Using the spin of an open shell in a 2-RDM bound: 8 electrons in 7 orbitals of the triplet [CH]C=NC

The triplet C₃H₅N (SMILES [CH]C=NC, with its heavy atoms numbered from the left). Bond lengths in Å: C1–C2 1.34; C2–N 1.30; C1–H5 1.07. We keep 8 electrons in 7 localized ROHF/6-31G* orbitals of the triplet, and freeze the other 22. Filled in the mean field: 1 = σ(C1–H5), 2 = sp(N), 3 = π(C2–N). Half filled: 4 = sp(C1), 5 = p(C1) − p(N). Empty: 6 = π*(C1–C2–N), 7 = σ*(C1–H5).

H = Σ h_pq E_pq + ½ Σ (pq|rs)(E_pq E_rs − δ_qr E_ps), where E_pq = a_p†a_q + b_p†b_q, and a and b annihilate up and down electrons. Our bounds are for this finite model, defined by these rounded integrals, with h_pq = h_qp, (pq|rs) = (qp|rs) = (rs|pq) and all others zero. Repulsion integrals under 6 were replaced by their mean field. All energies are in millihartree.
h11 = −3110, h22 = −2942, h33 = −2803, h44 = −2770, h55 = −2735, h66 = −2477, h77 = −2159, h14 = −39, h17 = −308, h24 = 8, h27 = −25, h35 = −41, h36 = −143, h47 = 67, h56 = 5
(11|11) = 704, (11|22) = 170, (11|33) = 234, (11|44) = 470, (11|55) = 423, (11|66) = 276, (11|77) = 649, (22|22) = 741, (22|33) = 435, (22|44) = 217, (22|55) = 287, (22|66) = 425, (22|77) = 176, (33|33) = 460, (33|44) = 278, (33|55) = 329, (33|66) = 460, (33|77) = 238, (44|44) = 604, (44|55) = 446, (44|66) = 316, (44|77) = 462, (55|55) = 451, (55|66) = 357, (55|77) = 413, (66|66) = 490, (66|77) = 277, (77|77) = 654
(14|14) = 44, (15|15) = 38, (16|16) = 11, (17|17) = 150, (23|23) = 27, (25|25) = 13, (26|26) = 30, (35|35) = 72, (36|36) = 117, (45|45) = 32, (46|46) = 9, (47|47) = 34, (56|56) = 79, (57|57) = 21, (67|67) = 6
(11|12) = 6, (11|14) = −23, (11|17) = 21, (11|35) = 85, (11|36) = −8, (11|47) = 33, (11|56) = 107, (22|17) = 22, (22|27) = 14, (22|35) = −113, (22|36) = 112, (22|47) = −18, (22|56) = −114, (33|17) = 37, (33|27) = 6, (33|35) = −49, (33|36) = −7, (33|47) = −23, (33|56) = −61, (44|14) = 48, (44|17) = 99, (44|24) = −7, (44|35) = 83, (44|36) = −11, (44|47) = −14, (44|56) = 99, (55|14) = 14, (55|17) = 89, (55|35) = 55, (55|36) = 11, (55|47) = −15, (55|56) = 64, (66|17) = 49, (66|27) = 6, (66|35) = −28, (66|36) = −28, (66|47) = −22, (66|56) = −45, (77|12) = 6, (77|14) = −28, (77|35) = 82, (77|36) = −9, (77|47) = 25, (77|56) = 100
(13|15) = 10, (13|57) = 6, (14|17) = 28, (14|47) = 12, (14|56) = 9, (15|16) = 20, (15|37) = 6, (15|45) = 16, (15|46) = 9, (15|57) = 24, (15|67) = 13, (16|45) = 9, (16|57) = 12, (16|67) = 7, (17|35) = 24, (17|47) = −31, (17|56) = 31, (23|25) = −18, (23|26) = 26, (25|26) = −19, (34|45) = 9, (35|36) = −48, (35|56) = 66, (36|56) = −27, (37|57) = 6, (45|46) = 15, (45|57) = 7, (57|67) = 11

How cheaply can we narrow the window on the energy E of the lowest triplet, and how much comes from its spin alone? The variational 2-RDM (two-electron reduced density matrix) lower bound, or bootstrap, is a semidefinite program. Its unknowns are the one- and two-body moments (expectation values), and it minimizes ⟨H⟩ under conditions that the true state meets. The moments that it finds, the minimizer, need not be those of any state. They can be taken real, and averaged over spin rotations and the changes of orbitals' signs that leave H unchanged. For an open shell, averaging over rotations makes the program smaller but the bound weaker. We start with the sum rules ⟨N⟩ = 8, ⟨E_pq N⟩ = 8⟨E_pq⟩ and ⟨S²⟩ = 2, and with ⟨O†O⟩ ≥ 0 for every O that removes two electrons (the P condition), adds two (Q) or moves one (G). Our plan from the start is to take the state with Sz = S in place of the average over rotations. In the first step we compare that with some cheap conditions, and then we set a target for the gap. At each later step we try further conditions, going on to larger ones, up to a limit, if none gains much. We shortlist them by their results, and from that list keep the cheapest that meets the target, or else the cheapest that gains at least three quarters as much as the best.

For orbital 1, say, α1 = a1†a1, β1 = b1†b1, α1′ = 1 − α1, n1 = E11, m1 = 2 − n1, q1 = n1 − 1, S1 is its spin, and z1, s1 and d1 project on zero, single and double occupation. A configuration lists the number of electrons in each orbital. The upper bound comes from a trial state, here the lowest triplet eigenvector, at −13808.713. Its main configurations, with their weights rounded down, are 2221100 91.5%, 2211110 3.8%, 2201120 1.9%, 2211200 0.86%, 0221102 0.59%, 2201210 0.43%. Numbers are computed in floating point unless they are called proved. Proved bounds are rounded outwards. Unproved energies and gains can be off by 1 in their last digit, as we round them so that they add up. Working uses the printed numbers, an expectation value given without working uses the unrounded moments, and a 0 may be a small number rounded.

Step 1. P, Q and G give −13818.750, which leaves a gap of 10.037. We show a few of the moments, rounded, in units of 10⁻⁴. We mostly pick ones that differ a lot from the trial state's, or that a test below depends on.
moment | meaning | trial state | minimizer
d6 | π*(C1–C2–N) doubly occupied | 211 | 383
z3 | π(C2–N) empty | 243 | 358
m3n6 | holes in π(C2–N) times electrons in π*(C1–C2–N) | 1281 | 1597
q5n6 | excess electrons in orbital 5 times electrons in π*(C1–C2–N) | 14 | −76
S3·S4 | spin correlation of π(C2–N) and sp(C1) | 76 | 201
S4·S6 | spin correlation of sp(C1) and π*(C1–C2–N) | 56 | 140
E63² | a pair from π(C2–N) to π*(C1–C2–N) | −2706 | −3227
Against the trial state, the minimizer changes the terms of H that move no electrons by +12.58. Among the others, it saves most on moving a pair from π(C2–N) to π*(C1–C2–N) (−6.10), then an electron from σ(C1–H5) to σ*(C1–H5) (−2.47), then a pair from σ(C1–H5) to σ*(C1–H5) (−2.31).

In this step we search separately for inequalities that involve the total spin, and reserve up to two numbered tests for them, even if other kinds of test promise more. To find the other numbered tests, we scan thousands of simple inequalities at the minimizer, and pick a few that it breaks, favouring short ones with a large estimated gain.

(1) While sp(C1) holds one electron, the other orbitals have spin ½ or 3/2, to make 1 in all. Then S4·S = ½(S² + S4² − (S − S4)²) is 1 or −½. So S4·S ≤ s4.
⟨S4·S⟩ = ⟨¾ s4 + S1·S4 + S2·S4 + S3·S4 + S4·S5 + S4·S6 + S4·S7⟩ = ¾(9987) + 2 + 4 + 201 + 2425 + 140 + 23 ≈ 10285
⟨s4 − S4·S⟩ = 9987 − 10285 = −298, which is impossible. The trial state gives 10.4.

(2) An odd number of electrons in π(C2–N), orbital 5 and π*(C1–C2–N) leaves a net spin. With Y = m3 − q5 − n6 and T = S3 + S5 + S6, Y + 2Tz is odd, so its square is at least 1, and averaging over rotations gives 3Y² + 4T² ≥ 3.
⟨Y²⟩ = ⟨1 + m3 + n6 + 2 z3 − s5 + 2 d6 − 2 m3q5 − 2 m3n6 + 2 q5n6⟩ = 10000 + 1039 + 934 + 2(358) − 9749 + 2(383) − 2(143) − 2(1597) + 2(−76) = 74
⟨T²⟩ = ⟨¾ s3 + ¾ s5 + ¾ s6 + 2 S3·S5 + 2 S3·S6 + 2 S5·S6⟩ = ¾(323) + ¾(9749) + ¾(168) + 2(−186) + 2(46) + 2(−240) = 6920
⟨3Y² + 4T² − 3⟩ = 3(74) + 4(6920) − 30000 = −2098, which is impossible. The trial state gives 163.

(3) The spin of sp(C1) can couple to π(C2–N) only while that holds one electron, and S3·S4 is −¾ in a singlet and ¼ in a triplet. So S3·S4 ≤ ¼ s3.
⟨¼ s3 − S3·S4⟩ = ¼(323) − 201 ≈ −120, which is impossible. The trial state gives 44.

Erdahl's T1 condition is ⟨O†O + OO†⟩ ≥ 0 for any sum O of products of three annihilators. The three-body terms cancel. T2 is like T1, but for products of a creator followed by two annihilators. Braces limit O to some orbitals. Three sets in braces give the orbitals for each of O's three factors. Doublet or quartet limits O to that spin. We can ask that a few orbitals have a positive reduced density matrix, with only the electron numbers and spins that the other orbitals can complete. Its higher moments are new unknowns, shared with any other condition on those orbitals.
A condition's cost is its number of Lagrange multipliers: one for an equation or inequality, and r(r + 1)/2 for each spin block with r rows, which makes 3724 for P, Q and G. Its least eigenvalue is that of its matrix at the current minimizer, in the moments' units, with a row for each distinct product of operators. Its gain is the rise in the bound when we add it and solve again. A density matrix has a row for each allowed state. Higher moments are chosen to make the least eigenvalue as large as possible, even where kept conditions share them.
Instead of averaging over rotations, we can take the member |ψ⟩ of the multiplet with Sz = S. Its up and down moments are then separate unknowns, the sum rules say that N↑ − 5, N↓ − 3 and S₊ = Σ a_p†b_p annihilate it, and each block has one change in Sz instead of one spin.
To search for good orbitals for a type of condition, we estimate the gains of many choices, solve with up to three of the most promising, and list the best. Other candidates may just take the orbitals of a numbered test. In all we solve with 12 conditions, and list 8.
condition | cost | least eigenvalue | gain
(1) for every choice of orbitals | 7 | – | 0.875
density matrix of {3,4} | 15 | −60 | 0.253
density matrix of {3,5,6} | 104 | −12 | 2.290
quartet T2 on {1,3,6,7}†{1,5,6}{3,5,6} | 300 | −136 | 1.394
density matrices of {1,4,7}, {3,4,5} and {3,5,6} | 312 | −20 | 3.600
quartet T1 | 630 | −95 | 1.476
quartet T2 on {1,3,5,6,7} | 1275 | −171 | 2.988
P, Q and G for Sz = S | 10675 | – | 8.156
Taking Sz = S gains most in this table, but we put a low cap on the others' cost. Adding all of T1 instead would gain 7.406 at a cost of 6958. As planned, we take Sz = S from now on, and the gap falls to 1.881. We set a target of 0.3.

Step 2.
moment | meaning | trial state | minimizer
m1n7 | holes in σ(C1–H5) times electrons in σ*(C1–H5) | 308 | 345
n6n7 | electrons in π*(C1–C2–N) times electrons in σ*(C1–H5) | 21 | 82
α3 − β3 | spin density of π(C2–N) | 358 | 378
α4 − β4 | spin density of sp(C1) | 9976 | 9962
E51E61 | electrons from σ(C1–H5) to orbital 5 and from σ(C1–H5) to π*(C1–C2–N) | −119 | −282

The negative eigenvalues of the whole T1 matrix, over spin orbitals, add up to −470 in those units, with most weight on products of the orbitals 157 (11%), 356 (5%), 167 (5%) and 136 (5%). Those of T2 add up to −2330, led by 1†17 (4%), 5†17 (3%), 1†15 (3%) and 6†17 (3%).

(4) This tests the amplitude for moving two electrons from σ(C1–H5) to orbital 5 and π*(C1–C2–N) with the T1 operators u = a1b1a7, v = b3a6a7 and w = b5a6a7, writing (u,v) for ⟨u†v + vu†⟩.
(u,u) = ⟨α1β1α7 + α1′β1′α7′⟩ = ⟨α7 + α1′β1′ − α1′α7 − β1′α7⟩ = 102 + 83 − 87 − 97 = 1
(v,v) = ⟨β3α6α7 + β3′α6′α7′⟩ = ⟨β3′ − β3′α6 − β3′α7 + α6α7⟩ = 689 − 505 − 28 + 35 = 191
(w,w) = ⟨β5α6α7 + β5′α6′α7′⟩ = ⟨1 − β5 − α6 − α7 + β5α6 + β5α7 + α6α7⟩ = 10000 − 394 − 598 − 102 + 297 + 27 + 35 = 9265
(u,v) = ⟨−a6†b3†b1a1⟩ = −12
(u,w) = ⟨−a6†b5†b1a1⟩ = 266
(v,w) = ⟨−b5†b3 + b5†b3α6 + b5†b3α7⟩ = −1036 + 114 + 8 = −914
For O = 20u − 3v − w, (O,O) = 400(1) + 9(191) + 9265 − 120(−12) − 40(266) + 6(−914) = −3300, which is impossible. The trial state gives 2646. Mixing in 3300/5946 ≈ 55% of the trial state would repair it, so alone it can close at most that much of the gap.

T2′ extends T2 by letting each of its two squares add its own single annihilators, on any of the same orbitals, to O. Spin-resolved P, Q and G count only the part of O|ψ⟩ whose spin equals its Sz = M ≥ 0. With O′ = [S₊, O] and O″ = [S₊, O′], its squared norm is ⟨O†O⟩ − ⟨O′†O′⟩/(2M + 2) + ⟨O″†O″⟩/(2(2M + 2)(2M + 3)). The Brillouin conditions are ⟨[H, E_pq]⟩ = 0, which holds in any eigenstate.
We solve with 16 conditions, and list 11.
condition | cost | least eigenvalue | gain
(4) alone | 1 | – | 0.111
(4) with any coefficients | 6 | −8.8 | 0.150
Brillouin conditions | 21 | – | 0.000
T2 on {1,2} | 116 | −3.7 | 0.003
T2 on {3,5,6}†{1,7}{1,7} | 252 | −21 | 0.353
T1 on {1,5,6,7} | 620 | −23 | 0.482
T2′ on {1,5,6}†{1}{1,6,7} | 912 | −12 | 0.236
T1 on {1,5}{1,5,7}{3,5,6,7} | 1048 | −20 | 0.503
spin-resolved Q | 1687 | −3.1 | 0.034
spin-resolved P | 1687 | −4.6 | 0.018
spin-resolved G | 7301 | −15 | 0.294
Nothing comes from the Brillouin conditions, since P, Q and G are the same in any orbitals, so that no rotation of the minimizer can lower its energy. We keep T1 on {1,5,6,7}, and the gap falls to 1.399.

Step 3.
moment | meaning | trial state | minimizer
m1n6 | holes in σ(C1–H5) times electrons in π*(C1–C2–N) | 28 | 109
n6n7 | electrons in π*(C1–C2–N) times electrons in σ*(C1–H5) | 21 | 117
α3 − β3 | spin density of π(C2–N) | 358 | 381
α4 − β4 | spin density of sp(C1) | 9976 | 9953
E61E75 | electrons from σ(C1–H5) to π*(C1–C2–N) and from orbital 5 to σ*(C1–H5) | −50 | −109

The negative eigenvalues of T1 add up to −426, led by 157 (8%), 356 (6%), 147 (5%) and 136 (5%). Those of T2 add up to −2127, led by 1†17 (3%), 5†17 (2%), 6†17 (2%) and 1†15 (2%).

We solve with 20 conditions, and list 12.
condition | cost | least eigenvalue | gain
T1 on {1,4,7} | 92 | −4.2 | 0.041
T2 on {2,4} | 116 | −2.9 | 0.005
T1 on {1,7}{1,7}{3,5,6} | 252 | −10 | 0.085
T2′ on {3,5,6}†{1,7}{1,7} | 662 | −10 | 0.089
T2 on {1,4,7}†{3,6}{5,6} | 1020 | −18 | 0.194
T1 on {1,5}{1,5,7}{3,5,6,7} | 1048 | −11 | 0.092
T2′ on {3,5,6}†{3,5}{3,6} | 1422 | −2.1 | 0.013
T1 on {1}{1,3,4,6,7}{3,4,5,6,7} | 1670 | −17 | 0.285
spin-resolved P | 1687 | −1.8 | 0.016
spin-resolved Q | 1687 | −2.1 | 0.028
T1 on {1,4,5,6,7} | 2660 | −9.2 | 0.551
spin-resolved G | 7301 | −7.2 | 0.122
We keep T1 on {1,4,5,6,7}, and the gap falls to 0.848.

Step 4. The unit is now 10⁻⁵.
moment | meaning | trial state | minimizer
m3n6 | holes in π(C2–N) times electrons in π*(C1–C2–N) | 12815 | 12999
n6n7 | electrons in π*(C1–C2–N) times electrons in σ*(C1–H5) | 206 | 978
α4 − β4 | spin density of sp(C1) | 99760 | 99656
α5 − β5 | spin density of orbital 5 | 93408 | 93330
E71E65 | electrons from σ(C1–H5) to σ*(C1–H5) and from orbital 5 to π*(C1–C2–N) | −2511 | −3112
Against the trial state, the minimizer changes the terms of H that move no electrons by +1.57. Among the others, it saves most on moving two electrons from σ(C1–H5) and orbital 5 to π*(C1–C2–N) and σ*(C1–H5) (−0.39), then two electrons from σ(C1–H5) and π(C2–N) to orbital 5 and σ*(C1–H5) (−0.34), then an electron from π(C2–N) to orbital 5 (−0.32).

The negative eigenvalues of T1 add up to −2879, led by 356 (7%), 157 (7%), 367 (6%) and 156 (6%). Those of T2 add up to −14991, led by 1†17 (3%), 3†17 (2%), 7†17 (2%) and 1†36 (2%).

(5) X = α2′ + β3′ − β6 takes integer values, so X(X − 1) ≥ 0.
⟨½X(X − 1)⟩ = ⟨β6 + α2′β3′ − α2′β6 − β3′β6⟩ = 2972 + 1 − 54 − 2928 = −9, which is impossible. The trial state gives 16.9.

We solve with 16 conditions, and list 12.
condition | cost | least eigenvalue | gain
Brillouin conditions | 21 | – | 0.005
(5) for every choice of orbitals | 105 | – | 0.004
density matrix of {2,3,6} | 218 | – | 0.041
density matrices of {1,2,4}, {2,3,5}, {2,3,6} and {3,5,6} | 872 | – | 0.136
T2 on {2,3,6} | 1422 | −30 | 0.017
T1 on {1}{1,3,4,6,7}{3,4,5,6,7} | 1670 | −111 | 0.067
spin-resolved P | 1687 | −6.5 | 0.002
spin-resolved Q | 1687 | −17 | 0.022
T1 on {1,3,5,6,7} | 2660 | −178 | 0.185
T1 on {5,6,7}{1,3,4,6,7}{1,3,5,6,7} | 6542 | −209 | 0.409
T2′ on {1,3,5,7}†{3,5}{1,3,5,6} | 6582 | −169 | 0.125
spin-resolved G | 7301 | −197 | 0.061
We keep T1 on {5,6,7}{1,3,4,6,7}{1,3,5,6,7}, and the gap falls to 0.439.

Step 5.
moment | meaning | trial state | minimizer
m2n7 | holes in sp(N) times electrons in σ*(C1–H5) | 3 | 243
m3n6 | holes in π(C2–N) times electrons in π*(C1–C2–N) | 12815 | 12906
α3 − β3 | spin density of π(C2–N) | 3577 | 3625
α4 − β4 | spin density of sp(C1) | 99760 | 99694
E71E65 | electrons from σ(C1–H5) to σ*(C1–H5) and from orbital 5 to π*(C1–C2–N) | −2511 | −2796

The negative eigenvalues of T1 add up to −860, led by 236 (10%), 157 (7%), 277 (5%) and 557 (4%). Those of T2 add up to −5564, led by 1†27 (4%), 7†17 (2%), 2†27 (2%) and 1†17 (2%).

(6) This tests the amplitude for moving an electron from orbital 5 to π*(C1–C2–N) with the T1 operators u = a2b3b6 and v = a2b3b5.
(u,u) = ⟨α2β3β6 + α2′β3′β6′⟩ = ⟨β6 + α2′β3′ − α2′β6 − β3′β6⟩ = 2962 + 1 − 60 − 2903 = 0
(v,v) = ⟨α2β3β5 + α2′β3′β5′⟩ = ⟨β5 + α2′β3′ − α2′β5 − β3′β5⟩ = 3892 + 1 − 42 − 3761 = 90
(u,v) = ⟨b6†b5 − b6†b5α2′ − b6†b5β3′⟩ = −2207 − (−36) − (−2210) = 39
For O = 3u − v, (O,O) = 9(0) + 90 − 6(39) = −144, which is impossible. The trial state gives 17.7.

(7) O = a2†b3† leads to M = 1, and has O′ = a2†a3† and O″ = 0.
⟨O†O⟩ = ⟨α2′β3′⟩ = 1
⟨O′†O′⟩ = ⟨α2′α3′⟩ = 14
So the part with that spin has a squared norm proportional to 4⟨O†O⟩ − ⟨O′†O′⟩ = 4(1) − 14 = −10, which is impossible. The trial state gives 0.1.

We solve with 19 conditions, and list 12. From a long list like this one we also drop some at random, but never the best of all.
condition | cost | least eigenvalue | gain
T1 on {2,3,5,6} | 620 | −17 | 0.032
density matrices of {1,2,4}, {2,3,5}, {2,3,6} and {2,5,7} | 872 | – | 0.027
T2 on {2,3,5} | 1422 | −11 | 0.003
spin-resolved P | 1687 | −4.5 | 0.003
spin-resolved Q | 1687 | −13 | 0.011
T1 on {1,3,5,6,7} | 2660 | −3.4 | 0.000
T2 on {2,3,6}†{2,3}{2,3,5,6,7} | 5292 | −35 | 0.021
spin-resolved G | 7301 | −60 | 0.027
T1 on {1,2,3,4,5,6} | 8610 | −34 | 0.078
all of T1 | 23016 | −57 | 0.187
T2 on {3,4,5,6,7}†{2,3,5,6}{1,2,3,5,6} | 31620 | −33 | 0.054
T2 on {1,4,5,6,7} | 33350 | −39 | 0.089
The last addition has cut the gain of T1 on {1,3,5,6,7} from 0.185 to 0.000. We keep all of T1, and the gap falls to 0.252.

That meets the target. All three spin-resolved conditions, in place of our additions, would leave 1.561. Leaving out each addition in turn would lose 0.000, 0.000, 0.000 and 0.187. So T1 on {5,6,7}{1,3,4,6,7}{1,3,5,6,7}, the costliest that the target can spare, could now be dropped, which would save 6542 and leave a gap of 0.252. For comparison, P, Q and G for Sz = S would leave 0.011 with all of T2′ at a cost of 276276.

For the conditions that we kept, the Lagrange multipliers write H as a constant plus terms with nonnegative expectation values (a sum-of-squares certificate, too long to print). Rounding them and the trial state, checking in exact arithmetic and rounding the result outwards proves −13808.966 ≤ E ≤ −13808.713.
Evaluating the certificate in the trial state shows where the remaining gap is, rounded so as to add up: 0.001 in P, 0.015 in Q, 0.086 in G and 0.150 in all of T1. The other conditions have under 0.001 each.